Critical couplings of the well 1/(r(1 + r)³), from Birman–Schwinger traces

In the continuum in three dimensions, H = −∇² − g v(r) (ħ = 1, mass ½), with v(r) = 1/(r(1 + r)³). Bound states with ℓ = 0 appear at couplings g₁ < g₂ < …. Bound the first two from the sums Tₙ = Σⱼ gⱼ⁻ⁿ, then repeat for ℓ = 1 and for ℓ = 2.

Bounds are rounded outwards (lower ones down, upper ones up). Percentages come from the printed numbers.

At zero energy the radial function is f, with f″ + 2f′/r = −g v f and f(0) = 1. It decays when the Jost function D(g) = f(∞) vanishes. Expanding f = Σ(−g)ⁿfₙ gives f₀ = 1 and fₙ₊₁(r) = ∫₀^r s v(s) [1 − s/r] fₙ(s) ds, and these nested integrals were enclosed with piecewise Taylor polynomials in 0.8 s. With D = Σ(−g)ⁿdₙ:

d₁ = ∫ r v dr = 1/2 = 0.5
d₂ ≈ 0.08333333, d₃ ≈ 0.006944444, d₄ ≈ 0.0003472222, d₅ ≈ 0.00001157407, d₆ ≈ 2.755732×10⁻⁷

Decimals are shown rounded, and later steps use unrounded values. D is the determinant Π(1 − g/gⱼ) of a positive kernel, so T₁ = d₁, T₂ = d₁T₁ − 2d₂, and so on by Newton's identities:

T₂ ≈ 0.25000000 − 0.16666667 ≈ 0.08333333
T₃ ≈ 0.04166667 − 0.04166667 + 0.02083333 ≈ 0.02083333
T₄ ≈ 0.010416667 − 0.006944444 + 0.003472222 − 0.001388889 ≈ 0.005555556
T₅ ≈ 0.001504630, T₆ ≈ 0.0004092262

Positivity means Tₙ^(−1/n) < g₁ < Tₙ₋₁/Tₙ. By Bonferroni's inequalities, the first zero of D cut off at order n is a lower bound for odd n and an upper one for even n. A validated node count gives 3.670492 < g₁ < 3.670493, and brackets give each printed bound's relative error, from the middle of that interval.

n | Tₙ^(−1/n) | Tₙ₋₁/Tₙ | zero at order n
1 | 2.00 (46%) | none | 2.00 (46%)
2 | 3.46 (5.7%) | 6.01 (64%) | none
3 | 3.634 (0.99%) | 4.01 (9.2%) | 3.34 (9.0%)
4 | 3.6628 (0.21%) | 3.751 (2.2%) | 3.743 (2.0%)
5 | 3.6687 (0.049%) | 3.693 (0.61%) | 3.6647 (0.16%)
6 | 3.67005 (0.012%) | 3.6768 (0.17%) | 3.67088 (0.011%)

Four traces also define a 2×2 Ritz problem, (T₁ − gT₂)(T₃ − gT₄) = (T₂ − gT₃)², or g² − 36.00000g + 120.0000 = 0. Its roots G₁ ≈ 3.71714 and G₂ ≈ 32.283 give g₁ ≤ 3.718, 1.7 times closer than T₃/T₄, and g₂ ≤ 32.3. Taking G₂⁻⁴ ≈ 9.21×10⁻⁷ out of T₄ raises that trace's bound from 3.66284 to g₁ ≥ 3.66299, which removes 2.0% of its error. Taking G₁⁻² ≈ 0.072374 out of T₂ gives g₂ ≥ 9.5, which is 23% below the node count's g₂ ≈ 12.305.

For ℓ = 1, the kernel is [1 − (s/r)³]/3:
d₁ = ∫ r v dr/3 = 1/6 ≈ 0.1666667
d₂ ≈ 0.01209036, d₃ ≈ 0.0005162818, d₄ ≈ 0.00001477609
T₂ ≈ 0.027777778 − 0.024180712 ≈ 0.003597066
T₃ ≈ 0.0005995110 − 0.0020150593 + 0.0015488455 ≈ 0.0001332972
T₄ ≈ 0.0000222162007 − 0.0000434898075 + 0.0000860469741 − 0.0000591043759 ≈ 5.668991×10⁻⁶
Then g² − 177.3725g + 3536.114 = 0, so 20.49 ≤ g₁ ≤ 22.9 and, from T₃, 27.1 ≤ g₂ ≤ 155.

For ℓ = 2, the kernel is [1 − (s/r)⁵]/5:
d₁ = ∫ r v dr/5 = 0.1
d₂ ≈ 0.004604401, d₃ ≈ 0.0001307744, d₄ ≈ 2.588924×10⁻⁶
T₂ ≈ 0.0100000000 − 0.0092088022 ≈ 0.0007911978
T₃ ≈ 0.00007911978 − 0.00046044011 + 0.00039232305 ≈ 0.00001100272
T₄ ≈ 1.1002723×10⁻⁶ − 3.6429921×10⁻⁶ + 0.0000130774350 − 0.0000103556951 ≈ 1.790201×10⁻⁷
Then g² − 446.8655g + 23045.11 = 0, so 48.6 ≤ g₁ ≤ 59.5 and, from T₄, 56.3 ≤ g₂ ≤ 388.

In these two cases node counts give g₁ ≈ 21.091 and 51.997, and g₂ ≈ 37.526 and 76.228, so g₂/g₁ goes from 3.35 to 1.78 and 1.47. Bargmann's 1/T₁ now falls short of g₁ by 72% and 81%, and T₂^(−1/2) by 21% and 32%. Since 32.3 < 48.6, the second ℓ = 0 level binds before the first ℓ = 2 level.

Where the rounded working above lands on a short decimal, the bound is taken one unit further out, to allow for the digits not shown.